Counting the levels of OH⁸⁺ under −32/9 at R = 6

An electron in ℝ³ has H = −½Δ − 8/r_A − 1/r_B in atomic units, with A and B fixed 6 apart. How many states, not counting spin, lie below E = −32/9?

Intervals for energies are rounded outwards (lower ends down, upper ends up). The percentage comes from the printed numbers.

The united atom, of charge 9, has n < 27/8 there, or 1 + 4 + 9 = 14 states. Separate atoms, each shifted by the other charge over R, have 1 + 4 + 9 = 14 on A under −61/18 and 0 on B under −20/9. The classical phase space holds 9.71. None of this is a proof.

With ξ = (r_A+r_B)/6, η = (r_B−r_A)/6 and axial angular momentum ±m, 2r_Ar_B(H + 32/9) splits into
X = −∂(ξ²−1)∂ + m²/(ξ²−1) + 64(ξ²−1) − 54ξ and Y = −∂(1−η²)∂ + m²/(1−η²) + 64(1−η²) − 42η.
Its positive prefactor keeps the number of negative directions, so each pair of eigenvalues with αᵢ + βⱼ < 0 is one level under −32/9, whose united-atom name has l = j+m and n = i+l+1. On Laguerre and Legendre series X and Y are diagonal plus squares. Dropping all squares gives αᵢ ≥ 16(2i+m+1) − m²/4 − 62.015625 and βⱼ ≥ l(l+1) − 42. Keeping the squares among the first N and L coefficients raises these floors, and setting the other coefficients to zero gives ceilings. That brackets the number of levels at each m:
N | L | m=0 | m=1 | m=2 | m≥3 | states | time
0 | 0 | 0–22 | 0–15 | 0–9 | 0–5 | 0–80 | 1 ms
2 | 3 | 2–16 | 1–9 | 0–4 | 0–1 | 4–44 | 4 ms
3 | 5 | 3–12 | 1–5 | 0–1 | 0 | 5–24 | 4 ms
4 | 7 | 4–8 | 2–3 | 1 | 0 | 10–16 | 5 ms
5 | 9 | 5–6 | 3 | 1 | 0 | 13–14 | 6 ms
6 | 12 | 6 | 3 | 1 | 0 | 14 | 8 ms

Here are the eigenvalues, each certified to a unit in its last place, and the last β with which each α has a negative sum. All of them grow with m, so the first empty m ends the list.
m = 0: α = −40.6, −11.2, 22.3, 59.3, …; β = −24.5, 8.9, 38.1, 53.7, …. −40.6 pairs up to 38.1 (1sσ to 3dσ); −11.2 pairs up to 8.9 (2sσ, 3pσ); 22.3 pairs up to −24.5 (3sσ).
m = 1: α = −27.0, 4.6, 39.9, …; β = −6.8, 24.6, 51.4, …. −27.0 pairs up to 24.6 (2pπ, 3dπ); 4.6 pairs up to −6.8 (3pπ).
m = 2: α = −13.2, 20.4, …; β = 10.9, 40.3, …. −13.2 pairs up to 10.9 (3dδ).
m = 3: α = 0.7, …; β = 28.8, …. No sum is negative.
That makes exactly 6 + 2×(3 + 1) = 14 states.

The last level in is 3sσ, in [−3.70, −3.69], and the first out is 4fσ, in [−2.28, −2.27]. Phase space was 31% too low.

At R = 3, X's last terms become 16(ξ²−1) − 27ξ, and Y's 16(1−η²) − 21η.
m = 0: α = −21.8, −8.1, 9.5, 30.2, …; β = −11.5, 5.9, 19.1, 24.3, …. −21.8 pairs up to 19.1 (1sσ to 3dσ); −8.1 pairs up to 5.9 (2sσ, 3pσ); 9.5 pairs up to −11.5 (3sσ).
m = 1: α = −16.2, −0.2, 19.0, …; β = −1.9, 13.8, 24.3, …. −16.2 pairs up to 13.8 (2pπ, 3dπ); −0.2 pairs up to −1.9 (3pπ).
m = 2: α = −10.3, 7.6, …; β = 8.0, 21.9, …. −10.3 pairs up to 8.0 (3dδ).
m = 3: α = −4.2, …; β = 18.3, …. No sum is negative.
That makes exactly 6 + 2×(3 + 1) = 14 states.

At R = 12, X's last terms become 256(ξ²−1) − 108ξ, and Y's 256(1−η²) − 84η.
m = 0: α = −78.5, −17.1, 48.2, 117.3, …; β = −50.4, 14.9, 76.1, 112.1, …. −78.5 pairs up to 76.1 (1sσ to 3dσ); −17.1 pairs up to 14.9 (2sσ, 3pσ); 48.2 pairs up to −50.4 (3sσ).
m = 1: α = −48.9, 14.6, 81.8, …; β = −16.8, 46.6, 105.6, …. −48.9 pairs up to 46.6 (2pπ, 3dπ); 14.6 pairs up to −16.8 (3pπ).
m = 2: α = −19.2, 46.3, …; β = 16.9, 78.2, …. −19.2 pairs up to 16.9 (3dδ).
m = 3: α = 10.6, …; β = 50.7, …. No sum is negative.
That makes exactly 6 + 2×(3 + 1) = 14 states.